Weighted clusters for the spin-1/2 XY model in a field on the hexagonal pyrochlore lattice, J = (1, 1), Δ = 0, h = 0.8

Spins 1/2 sit on the infinite hexagonal pyrochlore lattice (corner-sharing tetrahedra on the sites of hexagonal diamond). Its 3D cell has eight sites (A1 to A6, B1, B2), and A2(1,1,0) is A2 shifted by (1,1,0) cells. Each cell's 24 bonds form two symmetry classes:
class 1, J₁ = 1: A1–A2, A1–A2(1,1,0), A1–A3, A1–A3(1,0,0), A2–A3, A2–A3(0,−1,0), A4–A5, A4–A5(0,1,0), A4–A6, A4–A6(1,1,0), A5–A6, A5–A6(1,0,0) (making sheets)
class 2, J₂ = 1: A1–B1(1,0,0), A1–B2, A2–B1(0,−1,0), A2–B2, A3–B1, A3–B2, A4–B1, A4–B2(0,1,1), A5–B1, A5–B2(0,0,1), A6–B1, A6–B2(−1,0,1) (making a connected net)
H = Σ J (SˣᵢSˣⱼ + SʸᵢSʸⱼ + Δ SᶻᵢSᶻⱼ) − h Σ Sᶻᵢ counts each bond once, with Δ = 0, h = 0.8 and ħ = 1. Bound the ground-state energy per site, e.

Bounds are rounded outwards (lower ones down, upper ones up), and a tiny safety margin can shift even round values. Gaps and percentages come from the printed numbers.

Let t₁, t₂ be the means of ⟨SˣSˣ + SʸSʸ⟩ over each class, z₁, z₂ those of ⟨SᶻSᶻ⟩ over each class and m(A), m(B) those of ⟨Sᶻ⟩ over each letter's sites. Then e = 1.5 t₁ + 1.5 t₂ − 0.6 m(A) − 0.2 m(B). Let each bond take the field (2/15)|J| from an A site and (2/15)|J| from a B site. One bond splits by its total Sᶻ, with levels −0.5, 0.5, −2/15, 2/15. Term by term, e ≥ −3 × 0.5 = −1.5000.

Any state bounds e from above. These repeat a unit along the given cell vectors, perhaps with commuting or disjoint gates on top, so that interval arithmetic can evaluate them on the infinite lattice.
optimized unit | repeated by | e ≤
eight unentangled spins | (1,0,0) (0,1,0) (0,0,1) | −0.41 + 10⁻⁶
eight spins with 24 commuting gates exp(−iθSᶻSᶻ), one a bond, in local axes | (1,0,0) (0,1,0) (0,0,1) | −0.4236
one 16-site and one 8-site cluster | (2,1,0) (1,2,0) (0,0,1) | −0.4225
one 16-site and one 8-site cluster joined by six 4-site gates | (2,1,0) (1,2,0) (0,0,1) | −0.4304

For Anderson's cluster bound, spread one cell's total couplings, 12 for t₁, 12 for t₂, 0 for z₁, 0 for z₂, −4.8 for m(A) and −1.6 for m(B), over the matching terms in a cluster, to make an operator W. Averaged over its symmetry copies, ⟨W⟩ = 8e in the ground state, so e ≥ λ/8 for its lowest eigenvalue λ. The weights can be tuned, and other terms added with weights that cancel over equivalent places, since neither changes that average. These are six of 50 clusters tried with tuned weights, each the best trade-off of bound and simplicity in its size range, except V, picked as a weaker contrast:
I, a tetrahedron with one of its twelve neighbours: A1, A2, A3, B2, B1(0,−1,0)
II, A1 with its six neighbours: A1, B2, B1(1,0,0), A2, A3, A3(1,0,0), A2(1,1,0)
III, A1 with its six neighbours and two further sites: A1, B2, B1(1,0,0), A6(1,0,0), A6(1,0,−1), A2, A3, A3(1,0,0), A2(1,1,0)
IV, a triangle with nine of its ten neighbours: A1, A2, B2, A3, A3(1,0,0), A3(0,−1,0), A1(−1,−1,0), A2(1,1,0), B1(1,0,0), B1(0,−1,0), A4(0,−1,−1), A6(1,0,−1)
V, a class-1 hexagon with six of its twelve neighbours: A1, A2, A3(0,−1,0), A1(0,−1,0), A2(1,0,0), A3(1,0,0), B2, B1(1,0,0), B1(0,−1,0), B2(1,0,0), B2(0,−1,0), B1(1,−1,0)
VI, a triangle with its ten neighbours and one further site: A1, A2, B2, A3, A5(0,0,−1), A3(1,0,0), A3(0,−1,0), A1(−1,−1,0), A2(1,1,0), B1(1,0,0), B1(0,−1,0), B1, A4(0,−1,−1), A6(1,0,−1)

The table has certified lower bounds on e, with the number of free weights in brackets. The gap is from a row's best bound to the best trial state's energy, relative to that energy's magnitude, 0.4304.
cluster | sites | bonds by class | equal weights | tuned weights | added pair terms | added three-site terms | gap | seconds
I | 5 | 3+4 | −0.5830 | −0.4901 (8) | none free | −0.4894 (14) | 14% | 0.2
II | 7 | 6+6 | −0.4909 | −0.4762 (5) | none free | −0.4761 (10) | 11% | 0.7
III | 9 | 6+8 | −0.5804 | −0.4759 (8) | none free | −0.4754 (15) | 10% | 2
IV | 12 | 10+11 | −0.5032 | −0.4677 (25) | −0.4665 (39) | −0.4638 (182) | 7.8% | 43
V | 12 | 6+12 | −0.6408 | none free | none free | none free | 49% | 0.6
VI | 14 | 12+13 | −0.4948 | −0.4627 (33) | −0.4623 (71) | not run | 7.4% | 40
On VI, tuned weights close 50% of the gap from −0.4948 and added pair terms 0.62%. The 9 sites of III beat the 12 of V by 0.1654.

Number the sites of II from 1 to 7. Each row's terms share its weight evenly.
for | terms | equal weight | mean in a ground state of that W | tuned weight
t₁ | 1–4, 1–5, 1–6, 1–7 | 8 | −0.234 | 8.47
t₁ | 4–5, 6–7 | 4 | 0.159 | 3.53
t₂ | 1–2, 1–3 | 4 | 0.113 | 4.48
t₂ | 2–4, 2–5, 3–6, 3–7 | 8 | −0.328 | 7.52
z₁ | 1–4, 1–5, 1–6, 1–7 | 0 | −0.085 | 0.25
z₁ | 4–5, 6–7 | 0 | 0.091 | −0.25
z₂ | 1–2, 1–3 | 0 | 0.042 | 0.41
z₂ | 2–4, 2–5, 3–6, 3–7 | 0 | −0.171 | −0.41
m(A) | 1 | −0.96 | −0.009 | −1.87
m(A) | 4, 5, 6, 7 | −3.84 | 0.187 | −2.93
m(B) | 2, 3 | −1.6 | −0.120 | −1.6
Equal weights let t₂ be −0.328 on 2–4 but 0.113 on the equivalent 1–2. Tuning gives these two terms the weights 1.9 and 2.2, and both means become −0.133 in a mixture of the tuned W's lowest states. For total Sᶻ = −3/2, −1/2, 1/2, 3/2, 5/2, W's lowest levels are −1.7741, −3.1012, −3.8099, −3.7936, −3.8093, and no other sector goes below the least of them. With these rounded weights, interval Cholesky factorization proves W ≥ −3.8099, so e ≥ −0.4763. The table's −0.4762 comes from a separate certificate, with the weights tuned to seven decimals.

The best lower bound is the table's entry for VI with added pair terms, whose certificate isn't printed. So −0.4623 ≤ e ≤ −0.4304, which is 0.0204 to 0.0523 below the unentangled state's −0.41.
uncertified mean | optimum of cluster VI | best trial state | difference × coefficient in e
t₁ | −0.1106 | −0.0659 | 0.0671
t₂ | −0.0984 | −0.0678 | 0.0459
z₁ | −0.0032 | 0.0723 | 0.0000
z₂ | 0.0087 | 0.0690 | 0.0000
m(A) | 0.1804 | 0.2895 | −0.0655
m(B) | 0.2022 | 0.2809 | −0.0157
The last column adds up to 0.0318, which differs from cluster VI's gap of 0.0319 owing to rounding.

Retuning cluster IV, without added terms, at other values of h gives these bounds, beside some of its uncertified means:
h | e ≥ | m(A) | m(B)
0.2 | −0.4010 | 0.04 | 0.08
0.4 | −0.4146 | 0.09 | 0.10
0.6 | −0.4378 | 0.14 | 0.14
1 | −0.5001 | 0.31 | 0.33
1.2 | −0.6001 | 0.50 | 0.50
1.6 | −0.8001 | 0.50 | 0.50
Used as a trial state at another h, the original ground state has energy e + (−0.75 m(A) − 0.25 m(B))(h − 0.8), which can't be below that row's bound. Since e ≤ −0.4304, h = 1 gives 0.75 m(A) + 0.25 m(B) ≤ (−0.5001 + 0.4304)/(−0.2) ≤ 0.349 and h = 0.2 gives 0.75 m(A) + 0.25 m(B) ≥ (−0.4010 + 0.4304)/0.6 ≥ 0.049.